Adding strictly correlated electrons to 6 sites of a body-centred cubic lattice

A finite lattice model has any number of electrons, at most one per site. With coordinates in units of 1/√3, the sites are A (1,0,0), B (0,1,1), C (1,2,2), D (2,1,3), E (2,3,3), F (3,2,4). The Coulomb pair energy 120/r is rounded to w = 120, 104, 73, 63, 60, 48, 42 at squared distances r² = 1, 4/3, 8/3, 11/3, 4, 19/3, 8. For 0 ≤ x ≤ 0.9 the mean occupations are ρ = A 0.1 + x, B x, C 0.9, D 0.8, E 0.5, F 0.3. A plan is a mixture of configurations (lists of occupied sites) with these means, and V(x) is the least mean repulsion of any plan.

The pair energies are
    B   C   D   E   F
A 120  73  63  48  42
B     120  73  60  48
C         120 120  73
D             104 120
E                 120

Lower bounds. For a potential u on the sites, let c be the least of repulsion minus summed u over the 64 configurations. Averaging over a plan gives V(x) ≥ c + Σ u_i ρ_i(x), a line of slope u_A + u_B. Each u below is optimal at the stated x, and a configuration that attains c is in brackets.
1. At x = 0, u = (115, 137, 244, 240, 224, 193) has c = 188 − 552 = −364 (ACF) and Σuρ = 593 + 252x, so V ≥ 229 + 252x.
2. At x = 0.9, u = (304, 373, 433, 376, 332, 283) has c = 901 − 1818 = −917 (ABCDE) and Σuρ = 971.8 + 677x, so V ≥ 54.8 + 677x.
3. Lines 1 and 2 cross at x ≈ 0.41, where u = (184, 241, 348, 307, 272, 235) has c = 528 − 1111 = −583 (ACDE) and Σuρ = 783.7 + 425x, so V ≥ 200.7 + 425x.
4. Lines 1 and 3 cross at x ≈ 0.16, where u = (136, 189, 296, 261, 224, 193) has c = 256 − 693 = −437 (ACD) and Σuρ = 658.7 + 325x, so V ≥ 221.7 + 325x.
5. Lines 2 and 3 cross at x ≈ 0.58, where u = (235, 298, 358, 313, 278, 241) has c = 476 − 1132 = −656 (ABCF) and Σuρ = 807.4 + 533x, so V ≥ 151.4 + 533x.
6. Lines 3 and 4 cross at x = 0.21, where u = (178, 231, 338, 303, 266, 235) has c = 491 − 1054 = −563 (ACDF) and Σuρ = 767.9 + 409x, so V ≥ 204.9 + 409x.
7. Lines 3 and 5 cross at x ≈ 0.46, where u = (231, 288, 348, 307, 272, 235) has c = 468 − 1098 = −630 (ABDE) and Σuρ = 788.4 + 519x, so V ≥ 158.4 + 519x.
8. Lines 2 and 5 cross at x ≈ 0.67, where u = (256, 325, 385, 334, 284, 241) has c = 569 − 1300 = −731 (ABCD) and Σuρ = 853.6 + 581x, so V ≥ 122.6 + 581x.
9. Lines 3 and 6 cross at x ≈ 0.26, where u = (184, 237, 344, 303, 272, 235) has c = 528 − 1103 = −575 (ACDE) and Σuρ = 776.9 + 421x, so V ≥ 201.9 + 421x.
10. Lines 2 and 8 cross at x ≈ 0.71, where u = (298, 367, 427, 376, 326, 283) has c = 852 − 1751 = −899 (ABCDF) and Σuρ = 962.8 + 665x, so V ≥ 63.8 + 665x.

Upper bounds. At both ends, and wherever the highest line changes, a plan attains it:
x = 0: 0.4 CDE + 0.2 CD + 0.2 CF + 0.1 ADE + 0.1 CDF costs 0.4·344 + 0.2·120 + 0.2·73 + 0.1·215 + 0.1·313 = 229.
Lines 1 and 4, x = 7.3/73 = 0.1: 0.4 CDE + 0.2 ACF + 0.2 CD + 0.1 BDE + 0.1 CDF costs 0.4·344 + 0.2·188 + 0.2·120 + 0.1·237 + 0.1·313 = 254.2.
Lines 4 and 6, x = 16.8/84 = 0.2: 0.4 CDE + 0.2 ACD + 0.1 ACF + 0.1 BCF + 0.1 BDE + 0.1 CDF costs 0.4·344 + 0.2·256 + 0.1·188 + 0.1·241 + 0.1·237 + 0.1·313 = 286.7.
Lines 6 and 9, x = 3/12 = 0.25: 0.4 CDE + 0.2 ACD + 0.15 BCF + 0.1 ACDF + 0.1 BDE + 0.05 ACF costs 0.4·344 + 0.2·256 + 0.15·241 + 0.1·491 + 0.1·237 + 0.05·188 = 307.15.
Lines 9 and 3, x = 1.2/4 = 0.3: 0.3 CDE + 0.2 ACD + 0.2 BCF + 0.1 ACDE + 0.1 ACDF + 0.1 BDE costs 0.3·344 + 0.2·256 + 0.2·241 + 0.1·528 + 0.1·491 + 0.1·237 = 328.2.
Lines 3 and 7, x = 42.3/94 = 0.45: 0.4 ACDE + 0.2 BCF + 0.15 BCD + 0.1 ACDF + 0.1 BDE + 0.05 ACD costs 0.4·528 + 0.2·241 + 0.15·313 + 0.1·491 + 0.1·237 + 0.05·256 = 391.95.
Lines 7 and 5, x = 7/14 = 0.5: 0.4 ACDE + 0.2 BCD + 0.2 BCF + 0.1 ABDE + 0.1 ACDF costs 0.4·528 + 0.2·313 + 0.2·241 + 0.1·468 + 0.1·491 = 417.9.
Lines 5 and 8, x = 28.8/48 = 0.6: 0.4 ACDE + 0.2 ABCF + 0.2 BCD + 0.1 ABDE + 0.1 BCDF costs 0.4·528 + 0.2·476 + 0.2·313 + 0.1·468 + 0.1·554 = 471.2.
Lines 8 and 10, x = 58.8/84 = 0.7: 0.3 ACDE + 0.2 ABCD + 0.2 ABCF + 0.1 ABDE + 0.1 BCDE + 0.1 BCDF costs 0.3·528 + 0.2·569 + 0.2·476 + 0.1·468 + 0.1·597 + 0.1·554 = 529.3.
Lines 10 and 2, x = 9/12 = 0.75: 0.25 ACDE + 0.2 ABCD + 0.2 ABCF + 0.15 BCDE + 0.1 ABCDF + 0.1 ABDE costs 0.25·528 + 0.2·569 + 0.2·476 + 0.15·597 + 0.1·852 + 0.1·468 = 562.55.
x = 0.9: 0.3 ABCDE + 0.2 ABCD + 0.2 ABCF + 0.1 ABCDF + 0.1 ABDE + 0.1 ACDE costs 0.3·901 + 0.2·569 + 0.2·476 + 0.1·852 + 0.1·468 + 0.1·528 = 664.1.
Mixing neighbouring plans attains it in between, so V is exact throughout. Its greatest sag below its end-to-end chord is 54.6, and relative to that the largest gap was 78% with 2 lines, 24% with 3 or 4, 6.2% with 5 to 7 and 0.96% with 8 or 9.

At a kink two potentials are optimal, so their difference stops a combination of counts n from fluctuating:
x | slope | in every optimal plan
0.1 | 252 → 325 | 52n(BC) + 21n(AD) = 73
0.2 | 325 → 409 | n(ABCDEF) = 3
0.25 | 409 → 421 | n(ABCE) = 2
0.3 | 421 → 425 | n(BCD) = 2
0.45 | 425 → 519 | n(AB) = 1
0.5 | 519 → 533 | 5n(BC) + 3n(DEF) + 2n(A) = 13, and also n(ABC) = 2
0.6 | 533 → 581 | 9n(BC) + 7n(AD) + 2n(E) = 25, and also n(BCE) = 2
0.7 | 581 → 665 | n(ABCDEF) = 4
0.75 | 665 → 677 | n(ABCE) = 3
For any bias b between 425 and 519, V(x) − bx is least at x = 0.45. Of the slope's overall rise of 425, the kinks where the total number is sharp carry 84 at x = 0.2 (three electrons) and 84 at x = 0.7 (four electrons).